Lattice gas on the stretched triangular lattice, with V₁, V₂, V₃, V₄ and V₅

The infinite stretched triangular lattice consists of the integer points (x, y) with x + y even, with metric R² = x² + 5y². Each site has an occupation n = 0 or 1, and H = Σ V nᵢnⱼ, counting each pair once, with couplings labelled by symmetry class.

class | R² | example | pairs per site
1 | 4 | (0,0) to (2,0) | 1
2 | 6 | (0,0) to (1,1) | 2
3 | 14 | (0,0) to (3,1) | 2
4 | 16 | (0,0) to (4,0) | 1
5 | 20 | (0,0) to (0,2) | 1

Bound the least energy per site E₀ at each density θ from 0 to 1/2, for (V₁, V₂, V₃, V₄, V₅) = (5, 4, 1, 1, −1), (12, 7, 2, 7, −7), (6, 3, 2, 1, 2) and (8, 6, 2, 3, 3).

With spatial averages θ = ⟨n⟩ and P = ⟨nᵢnⱼ⟩, the energy per site is E = V₁P₁ + 2V₂P₂ + 2V₃P₃ + V₄P₄ + V₅P₅. An inequality that holds in every state of a small cluster can be averaged over all the cluster's symmetry images. That makes it a linear constraint on these moments in any configuration, periodic or not. Below, a, b, c, … are the values on a cluster's sites, in order, and brackets give the classes of their pairs. Coexisting domains of two structures attain the chord between their points (θ, E). Kanamori's method proves a chord to be E₀ by writing E minus the chord as a sum of nonnegative terms.

For (5, 4, 1, 1, −1), E = 5P₁ + 8P₂ + 2P₃ + P₄ − P₅. A search of periodic cells suggests these structures, with moments (θ, P₁, P₂, P₃, P₄, P₅):
I: the empty lattice; (0, 0, 0, 0, 0, 0); E = 0
II: particles only where x ≡ 0 mod 5 (5-site cell); (1/5, 0, 0, 0, 0, 1/5); E = −1/5
III: particles only where x ≡ 0 mod 3 (3-site cell); (1/3, 0, 0, 1/3, 0, 1/3); E = 1/3
IV: particles only where x ≡ 0, 2 mod 5 (5-site cell); (2/5, 1/5, 0, 1/5, 0, 2/5); E = 1
V: particles only where x ≡ 0 mod 2 (2-site cell); (1/2, 1/2, 0, 0, 1/2, 1/2); E = 5/2

On the pair a (0,0), b (0,2) [in class 5], L₁ = ⟨b(1−a)⟩ = θ − P₅ ≥ 0.
Chord I–II is exact, as E + θ = L₁ + 5P₁ + 8P₂ + 2P₃ + P₄ ≥ 0.
On the 5-site cluster a (−2,0), b (0,0), c (2,0), d (−1,1), e (1,1) [ab, bc, de in class 1; ad, bd, be, ce in 2; ae, cd in 3; ac in 4], the integer N = a+b+c+d+e has ⟨N⟩ = 5θ and ⟨N²⟩ = 5θ + 6P₁ + 8P₂ + 4P₃ + 2P₄, so (N−1)(N−2) ≥ 0 gives L₂ = 1 − 5θ + 3P₁ + 4P₂ + 2P₃ + P₄ ≥ 0.
Chord II–III is exact, as E − (4θ − 1) = L₁ + L₂ + 2P₁ + 4P₂ ≥ 0.
On (0,0), (2,0), (1,1) [ab in 1; ac, bc in 2], (a+b+c−1)(a+b+c−2) ≥ 0 gives L₃ = 1 − 3θ + P₁ + 2P₂ ≥ 0.
Chord III–IV is exact, as E − (10θ − 3) = L₁ + L₂ + 2L₃ ≥ 0.
On the sites of L₂, N = a+b+c+d+e has ⟨N⟩ = 5θ and ⟨N²⟩ = 5θ + 6P₁ + 8P₂ + 4P₃ + 2P₄, so (N−2)(N−3) ≥ 0 gives L₄ = 3 − 10θ + 3P₁ + 4P₂ + 2P₃ + P₄ ≥ 0.
Chord IV–V is exact, as E − (15θ − 5) = L₁ + 2L₃ + L₄ ≥ 0.

So at chemical potential μ the ground state has θ = 1/5 for −1 < μ < 4, θ = 1/3 for 4 < μ < 10 and θ = 2/5 for 10 < μ < 15. A linear program at fixed θ also bounds E₀, starting from the range that the one-site moment leaves each term alone (Fréchet's inequalities). The table gives its bound at the θ of II, III, IV and V as larger clusters are admitted, and the worst gap there, relative to the 7/5 by which IV beats a random arrangement with the same θ, which has E = 12/5.

θ | 1/5 | 1/3 | 2/5 | 1/2 | gap
each term alone (Fréchet) | −1/5 | −1/3 | −2/5 | −1/2 | 214%
plus L on ≤ 3 sites | −1/5 | −1/3 | 2/5 | 3/2 | 71%
plus L on ≤ 5 sites | −1/5 | 1/3 | 1 | 5/2 | 0

For (12, 7, 2, 7, −7), E = 12P₁ + 14P₂ + 4P₃ + 7P₄ − 7P₅. The candidates are:
I: θ = 0, E = 0
II: θ = 1/5, E = −7/5
III: θ = 1/3, E = −1
IV: θ = 2/5, E = 2/5
VI: particles only where x ≡ 0, 1, 3, 6 mod 8 (8-site cell); (1/2, 1/4, 1/8, 3/8, 0, 1/2); E = 11/4

Chord I–II is exact, as E + 7θ = 7L₁ + 12P₁ + 14P₂ + 4P₃ + 7P₄ ≥ 0.
Chord II–III is exact, as E − (3θ − 2) = 7L₁ + 2L₂ + 6P₁ + 6P₂ + 5P₄ ≥ 0.
On a (−2,0), b (0,0), c (2,0), d (4,0), e (−1,1), f (1,1), g (3,1), add these lines, whose means follow the arrows:
  −(a + d) − 2(e + f + g) − 3(b + c) → −14θ
  2bc + ab + cd + ef + fg → 6P₁
  ae + be + bf + cf + cg + dg → 6P₂
  bg + ce → 2P₃
  ac + bd + eg → 3P₄
Over 2⁷ states the least sum is −4, so L₅ = 4 − 14θ + 6P₁ + 6P₂ + 2P₃ + 3P₄ ≥ 0.
Chord III–IV is exact, as E − (21θ − 8) = 7L₁ + (1/2)L₂ + (3/2)L₃ + (3/2)L₅ + 2P₄ ≥ 0.
Chord IV–VI is exact, as E − ((47/2)θ − 9) = 7L₁ + (3/2)L₃ + (1/2)L₄ + (3/2)L₅ + 2P₄ ≥ 0.
So θ = 1/5 for −7 < μ < 3, θ = 1/3 for 3 < μ < 21 and θ = 2/5 for 21 < μ < 47/2. At θ = 1/2 the linear program's bound, with Fréchet's inequalities always kept, drops from 11/4 to 5/2 without L₃, 5/2 without L₄ and 2 without L₅. No other single L matters there.

For (6, 3, 2, 1, 2), E = 6P₁ + 6P₂ + 4P₃ + P₄ + 2P₅. The candidates are:
I: θ = 0, E = 0
VII: particles only where 5x − y ≡ 0 mod 12 (6-site cell); (1/6, 0, 0, 0, 0, 0); E = 0
VIII: particles only at (0,0), with periods (4,0), (2,2) (4-site cell); (1/4, 0, 0, 0, 1/4, 0); E = 1/4
IX: particles only where x − y ≡ 0 mod 3 (3-site cell); (1/3, 0, 1/6, 0, 0, 0); E = 1
X: particles only where 9x − y ≡ 0, 4, 8, 14 mod 20 (10-site cell); (2/5, 0, 3/20, 3/20, 1/5, 0); E = 17/10
XI: particles only where x − y ≡ 0 mod 4 (2-site cell); (1/2, 0, 1/4, 1/4, 1/2, 0); E = 3

Chord I–VII is exact, as E = 6P₁ + 6P₂ + 4P₃ + P₄ + 2P₅ ≥ 0.
On a (−2,0), b (0,0), c (2,0), d (−1,1), e (1,1), f (3,1), g (0,2), k (2,2), add:
  −(b + c + d + e + f + k) → −6θ
  ab + bc + de + ef + gk → 5P₁
  bd + be + ce + cf + dg + ek + fk → 7P₂
  ae + bf + cd + dk + fg → 5P₃
  ac + df → 2P₄
  ck → P₅
  bk − ag → 0, in a further class 6, with R² = 24
Over 2⁸ states the least sum is −1, so L₆ = 1 − 6θ + 5P₁ + 7P₂ + 5P₃ + 2P₄ + P₅ ≥ 0.
Chord VII–VIII is exact, as E − (3θ − 1/2) = (1/2)L₆ + (7/2)P₁ + (5/2)P₂ + (3/2)P₃ + (3/2)P₅ ≥ 0.
On a (0,0), b (1,1), c (3,1), d (0,2) [bc in 1; ab, bd in 2; ac, cd in 3; ad in 5], N = a+b+c+d has ⟨N⟩ = 4θ and ⟨N²⟩ = 4θ + 2P₁ + 4P₂ + 4P₃ + 2P₅, so (N−1)(N−2) ≥ 0 gives L₇ = 1 − 4θ + P₁ + 2P₂ + 2P₃ + P₅ ≥ 0.
Chord VIII–IX is exact, as E − (9θ − 2) = L₂ + L₇ + 2P₁ + P₅ ≥ 0.
On the sites of L₆, add:
  −g − 2(b + c + d + e + f + k) → −13θ
  bc + de + ef + gk → 4P₁
  bd + be + ce + cf + dg + eg + ek + fk → 8P₂
  bf + cd + dk + fg → 4P₃
  ac + df → 2P₄
  bg + ck → 2P₅
  bk − ag → 0, in class 6
Over 2⁸ states the least sum is −3, so L₈ = 3 − 13θ + 4P₁ + 8P₂ + 4P₃ + 2P₄ + 2P₅ ≥ 0.
Chord IX–X is exact, as E − ((21/2)θ − 5/2) = L₇ + (1/2)L₈ + 3P₁ ≥ 0.
On (−2,0), (0,0), (2,0) [ab, bc in 1; ac in 4], (a+b+c−1)(a+b+c−2) ≥ 0 gives L₉ = 1 − 3θ + 2P₁ + P₄ ≥ 0.
On the parallelogram a (0,0), b (2,0), c (−1,1), d (1,1) [ab, cd in 1; ac, ad, bd in 2; bc in 3], N = a+b+c+d has ⟨N⟩ = 4θ and ⟨N²⟩ = 4θ + 4P₁ + 6P₂ + 2P₃, so (N−1)(N−2) ≥ 0 gives L₁₀ = 1 − 4θ + 2P₁ + 3P₂ + P₃ ≥ 0.
Chord X–XI is exact, as E − (13θ − 7/2) = (3/2)L₇ + L₉ + L₁₀ + (1/2)P₁ + (1/2)P₅ ≥ 0.
So θ = 1/6 for 0 < μ < 3, θ = 1/4 for 3 < μ < 9, θ = 1/3 for 9 < μ < 21/2 and θ = 2/5 for 21/2 < μ < 13. At θ = 1/2 the linear program's bound drops from 3 to 11/4 without L₇. No other single L matters there.

For (8, 6, 2, 3, 3), E = 8P₁ + 12P₂ + 4P₃ + 3P₄ + 3P₅. The candidates are:
I: θ = 0, E = 0
VII: θ = 1/6, E = 0
XII: particles only where 3x − y ≡ 0 mod 8 (4-site cell); (1/4, 0, 0, 1/8, 0, 0); E = 1/2
XIII: particles only where 2x + y ≡ 0, 1 mod 6 (6-site cell); (1/3, 0, 1/12, 1/6, 0, 0); E = 5/3
X: θ = 2/5, E = 3
XI: θ = 1/2, E = 11/2

Chord I–VII is exact, as E = 8P₁ + 12P₂ + 4P₃ + 3P₄ + 3P₅ ≥ 0.
On a (−2,0), b (0,0), c (2,0), d (−3,1), e (−1,1), f (1,1), g (3,1), k (−2,2), l (0,2), m (2,2), add:
  −(a + b + c + d + g + k + l + m) − 2(e + f) → −12θ
  2ef + ab + bc + de + fg + kl + lm → 8P₁
  ad + ae + be + bf + cf + cg + dk + ek + el + fl + fm + gm → 12P₂
  af + bd + bg + ce + dl + em + fk + gl → 8P₃
  ac + df + eg + km → 4P₄
  ak + cm → 2P₅
Over 2¹⁰ states the least sum is −2, so L₁₁ = 1 − 6θ + 4P₁ + 6P₂ + 4P₃ + 2P₄ + P₅ ≥ 0.
Chord VII–XII is exact, as E − (6θ − 1) = L₁₁ + 4P₁ + 6P₂ + P₄ + 2P₅ ≥ 0.
On the rhombus a (1,−1), b (0,0), c (2,0), d (1,1) [bc in 1; ab, ac, bd, cd in 2; ad in 5], N = a+b+c+d has ⟨N⟩ = 4θ and ⟨N²⟩ = 4θ + 2P₁ + 8P₂ + 2P₅, so (N−1)(N−2) ≥ 0 gives L₁₂ = 1 − 4θ + P₁ + 4P₂ + P₅ ≥ 0.
Chord XII–XIII is exact, as E − (14θ − 3) = 2L₂ + L₁₂ + P₁ + P₄ + 2P₅ ≥ 0.
Chord XIII–X is exact, as E − (20θ − 5) = L₈ + L₉ + L₁₂ + P₁ ≥ 0.
On the sites of L₆, add:
  −2g − 3(b + c + d + f + k) − 5e → −22θ
  2(de + ef) + bc + gk → 6P₁
  2(be + ce + eg + ek) + bd + cf + dg + fk → 12P₂
  bf + cd + dk + fg → 4P₃
  ac + df → 2P₄
  bg + ck → 2P₅
  bk − ag → 0, in class 6
Over 2⁸ states the least sum is −6, so L₁₃ = 3 − 11θ + 3P₁ + 6P₂ + 2P₃ + P₄ + P₅ ≥ 0.
Chord X–XI is exact, as E − (25θ − 7) = L₉ + 2L₁₃ + P₅ ≥ 0.
So θ = 1/6 for 0 < μ < 6, θ = 1/4 for 6 < μ < 14, θ = 1/3 for 14 < μ < 20 and θ = 2/5 for 20 < μ < 25. At θ = 1/2 the linear program's bound drops from 11/2 to 21/4 without L₉ and 21/4 without L₁₃. No other single L matters there.

The searches whose results were kept took 0.5 s.